A particle in a polyiamond of 18 triangles

·· ·· ·· ▲A ·· ·· ··
·· ·· ▲B ▼C ▲D ·· ▲E
▼F ▲G ▼H ▲I ▼J ▲K ▼L
▲M ▼N ▲O ▼P ▲Q ▼R ··

These equilateral triangles of side 1 are joined along their common edges. Bound the lowest eigenvalue λ₁ of the continuum −∇² with hard walls. Where is the particle?

Bounds are rounded outwards (lower ones down, upper ones up), and the tabulated levels μ are rounded down. Gaps come from the printed bounds.

The area is 9√3/2, so Faber–Krahn gives λ₁ ≥ 2.331. Along the three lattice directions, chord lengths ℓ are at most (4, 4, 3) in H; (4, 3, 3) in I, J and K; (3, 3, 3) in P, Q and R. Each chord costs at least π²/ℓ², |∇ψ|² is 2/3 of the three squared derivatives' sum, and no triangle, listed or not, has a smaller Σ1/ℓ² than the first, so λ₁ ≥ (2π²/3)(1/16 + 1/16 + 1/9) ≥ 1.553.

Crouzeix–Raviart functions are linear on each triangle and match only at edge midpoints. Their lowest level μ obeys μu = 16u − 4s, where s sums u over the other edges of an edge's two triangles. By Collatz–Wielandt, the largest s/u for any positive u on the 20 inner edges bounds μ from below:

edge | u | s | s/u ≤
AC | 20 | 33 + 32 = 65 | 3.250
BC | 33 | 20 + 57 + 32 = 109 | 3.304
BH | 57 | 33 + 69 + 87 = 189 | 3.316
CD | 32 | 20 + 33 + 54 = 107 | 3.344
DJ | 54 | 32 + 85 + 63 = 180 | 3.334
EL | 10 | 33 | 3.300
FG | 36 | 69 + 51 = 120 | 3.334
GH | 69 | 57 + 36 + 51 + 87 = 231 | 3.348
GN | 51 | 36 + 69 + 27 + 38 = 170 | 3.334
HI | 87 | 57 + 69 + 85 + 80 = 291 | 3.345
IJ | 85 | 54 + 87 + 80 + 63 = 284 | 3.342
IP | 80 | 87 + 85 + 49 + 46 = 267 | 3.338
JK | 63 | 54 + 85 + 33 + 37 = 209 | 3.318
KL | 33 | 10 + 63 + 37 = 110 | 3.334
KR | 37 | 63 + 33 + 25 = 121 | 3.271
MN | 27 | 51 + 38 = 89 | 3.297
NO | 38 | 51 + 27 + 49 = 127 | 3.343
OP | 49 | 80 + 38 + 46 = 164 | 3.347
PQ | 46 | 80 + 49 + 25 = 154 | 3.348
QR | 25 | 37 + 46 = 83 | 3.320

So μ ≥ 16 − 4×77/23 = 60/23, from GH and PQ. Liu's bound 1/λ₁ ≤ 1/μ + (0.1893h)² allows for what such functions miss on triangles of side h. With h = 1 it gives λ₁ ≥ 2.385. From above, take a continuous piecewise linear ψ with these values on the lattice with h = 1/2, where dots lie on the wall:

                 ·
               ·   ·
             ·   3   ·       ·
           ·   7   7   ·   ·   ·
 ·   ·   ·  10  14  10   ·   1   ·
   ·   4  11  17  17  11   4   ·
     ·   8  14  17  14   7   ·
   ·   3   7  10  10   6   ·
 ·   ·   ·   ·   ·   ·   ·

With Σψ² = 2444 and Σψψ′ = 5946 over neighbouring pairs, λ₁ ≤ 32(7332 − 5946)/(7332 + 5946) ≤ 3.341. On finer meshes, the same two methods give:

h | edges | μ | lower | upper | gap/upper | time
1/2 | 94 | 2.9395 | 2.864 | 3.336 | 14% | 20 ms
1/4 | 404 | 3.031 | 3.010 | 3.159 | 4.7% | 20 ms
1/8 | 1672 | 3.06326 | 3.058 | 3.107 | 1.6% | 40 ms
1/16 | 6800 | 3.0747 | 3.073 | 3.091 | 0.58% | 0.3 s (also bounding λ₂ to λ₅)

Given λ₂ ≥ 6.78 from the last mesh, Lehmann–Goerisch with 1417 quartic functions narrows this to 3.081790 ≤ λ₁ ≤ 3.081845.

From the largest down, the probabilities in the best trial state, and in brackets those of the Crouzeix–Raviart eigenvector at h = 1 (both uncertified), are I 23.2% (20.5%), H 14.1% (15.0%), J 13.6% (13.3%), P 12.4% (10.6%), G 5.9% (8.4%), K 5.2% (5.9%), N 4.1% (4.6%), O 3.9% (3.8%), B 3.8% (4.1%), D 3.8% (3.7%), Q 3.3% (2.6%), C 3.2% (2.3%) and the other six together 3.5% (5.2%).